3-state Potts model on the breathing kagome lattice, with J₁, J₂ and J₄′

The infinite breathing kagome lattice has sites (0,0), (2,0), (0,2), repeated with periods (5,0) and (0,5), with metric R² = x² + xy + y². Each site has one of 3 colours s, and H = Σ J δ(sᵢ, sⱼ), counting each pair once, with couplings labelled by symmetry class.

class | R² | example | pairs per site
1 | 4 | (0,0) to (2,0) | 1
2 | 9 | (−3,0) to (0,0) | 1
4′ | 25 | (0,2) to (5,2) | 1

Bound the ground-state energy per site, E₀, for (J₁, J₂, J₄′) = (6, −1, −1).

With spatial averages P = ⟨δ(sᵢ, sⱼ)⟩, the energy per site is E = J₁P₁ + J₂P₂ + J₄′P₄′. An inequality that holds in every state of a small cluster can be averaged over all the cluster's symmetry images. That makes it a linear constraint on these moments in any configuration, periodic or not. Below, a, b, c, … are the values on a cluster's sites, in order, and brackets give the classes of their pairs. Each step adds a constraint that the last optimum violates, and minimizes E again. The steps were picked from a wider search, with the final certificate known.

For (6, −1, −1), E = 6P₁ − P₂ − P₄′. Term by term, E ≥ −2 at the moments (P₁, P₂, P₄′) = (0, 1, 1).
On the 4-site cluster a (0,2), b (0,5), c (5,0), d (2,0) [da in class 1; ab, cd in 2; bc in 4′], one of a = b, b = c, c = d, d ≠ a must fail. Their failure rates obey 2(1 − P₂) + (1 − P₄′) + (P₁) ≥ 1, or L₁ = 2 + P₁ − 2P₂ − P₄′ ≥ 0. It was −1 at the last optimum; now linear programming gives E ≥ −3/2 at (0, 1/2, 1).
On the 4-site cluster a (5,2), b (2,5), c (2,0), d (0,2) [cd in 1; ab in 2; bc, da in 4′], one of a = b, b = c, c ≠ d, d = a must fail. Their failure rates obey (1 − P₂) + 2(1 − P₄′) + (P₁) ≥ 1, or L₂ = 2 + P₁ − P₂ − 2P₄′ ≥ 0. It was −1/2; now E ≥ −4/3 at (0, 2/3, 2/3).
On (2,0), (5,0), (0,5) [ab in 2; ac in a further class 3, with R² = 19; bc in 4′], weights 1, −1, 1 give ⟨Σ N²⟩ = 3 − 2P₂ − 2P₄′ + 2P₃ ≥ 1, or 1 − P₂ − P₄′ + P₃ ≥ 0. Here N is the total weight of the sites of one colour, and 3 integers with a given sum have the least Σ N² when as equal as possible. On (0,−5), (−5,0), (2,0) [ab in 4′; ac in a further class 5, with R² = 39; bc in a further class 6′, with R² = 49], weights 1, −1, 1 give ⟨Σ N²⟩ = 3 − 2P₄′ + 2P₅ − 2P₆′ ≥ 1, or 1 − P₄′ + P₅ − P₆′ ≥ 0. On a (0,0), b (2,0), c (0,2), d (5,2) [ab, ac, bc in 1; bd in 3; cd in 4′; ad in 5], weights 1, 1, 1, −1 give ⟨Σ N²⟩ = 4 + 6P₁ − 2P₄′ − 2P₃ − 2P₅ ≥ 1+1, or 1 + 3P₁ − P₄′ − P₃ − P₅ ≥ 0. On a (0,−3), b (−5,0), c (−3,0), d (0,0), e (2,0), f (−5,2), g (0,2) [bc, bf, cf, de, dg, eg in 1; ac, ad, cd in 2; ab, ae, cg, df in 3; af, ag, bd, ce in a further class 4, with R² = 25; fg in 4′; bg, ef in 5; be in 6′], weights −1, 1, 1, 1, 1, 1, 1 give ⟨Σ N²⟩ = 7 + 12P₁ − 2P₂ + 2P₄′ + 4P₅ + 2P₆′ ≥ 4+4+1, or −1 + 6P₁ − P₂ + P₄′ + 2P₅ + P₆′ ≥ 0. Adding these four with weights 3, 1, 3 and 1 cancels P₃, P₅ and P₆′ and leaves L₃ = 6 + 15P₁ − 4P₂ − 6P₄′ ≥ 0. It was −2/3; now E ≥ −5/4 at (0, 3/4, 1/2).
The certificate is E + 5/4 = (1/4)L₁ + (1/8)L₃ + (31/8)P₁, in which no term is negative. From above, a search of periodic cells suggests colour 1 at (0,0), (5,2), (2,5), (5,5); colour 2 at (−3,0), (0,2), (−3,5), (0,5); otherwise colour 3, with periods (10,0), (0,10) (12-site cell). Per cell 0 of 12, 9 of 12 and 6 of 12 pairs are alike, which matches the optimum, so E₀ = −5/4.
Relative to the ordering energy (a uniformly random configuration’s energy minus this one’s), 4/3 + 5/4 = 31/12, the gap went 29%, 9.7%, 3.2%, 0, and dropping one constraint reopens it to 3.2% (L₁) or 3.2% (L₃). For general couplings the multipliers are (2J₄′ − 3J₂)/4 on L₁, (J₂ − 2J₄′)/8 on L₃ and (8J₁ − 9J₂ + 26J₄′)/8 on P₁. Varying J₄′ alone, the proof holds for −3/2 ≤ J₄′ ≤ −1/2. Below −3/2 the structure is beaten by colour 1 where x − y ≡ 0 mod 5; colour 2 for 2; otherwise colour 3 (3-site cell), with moments (0, 0, 1). Above −1/2 it is beaten by colour 1 where x − y ≡ 0 mod 3; colour 2 for 2; otherwise colour 3 (9-site cell), with moments (0, 1, 0).

The searches whose results were kept took 0.05 s, with candidate clusters and inequalities already listed.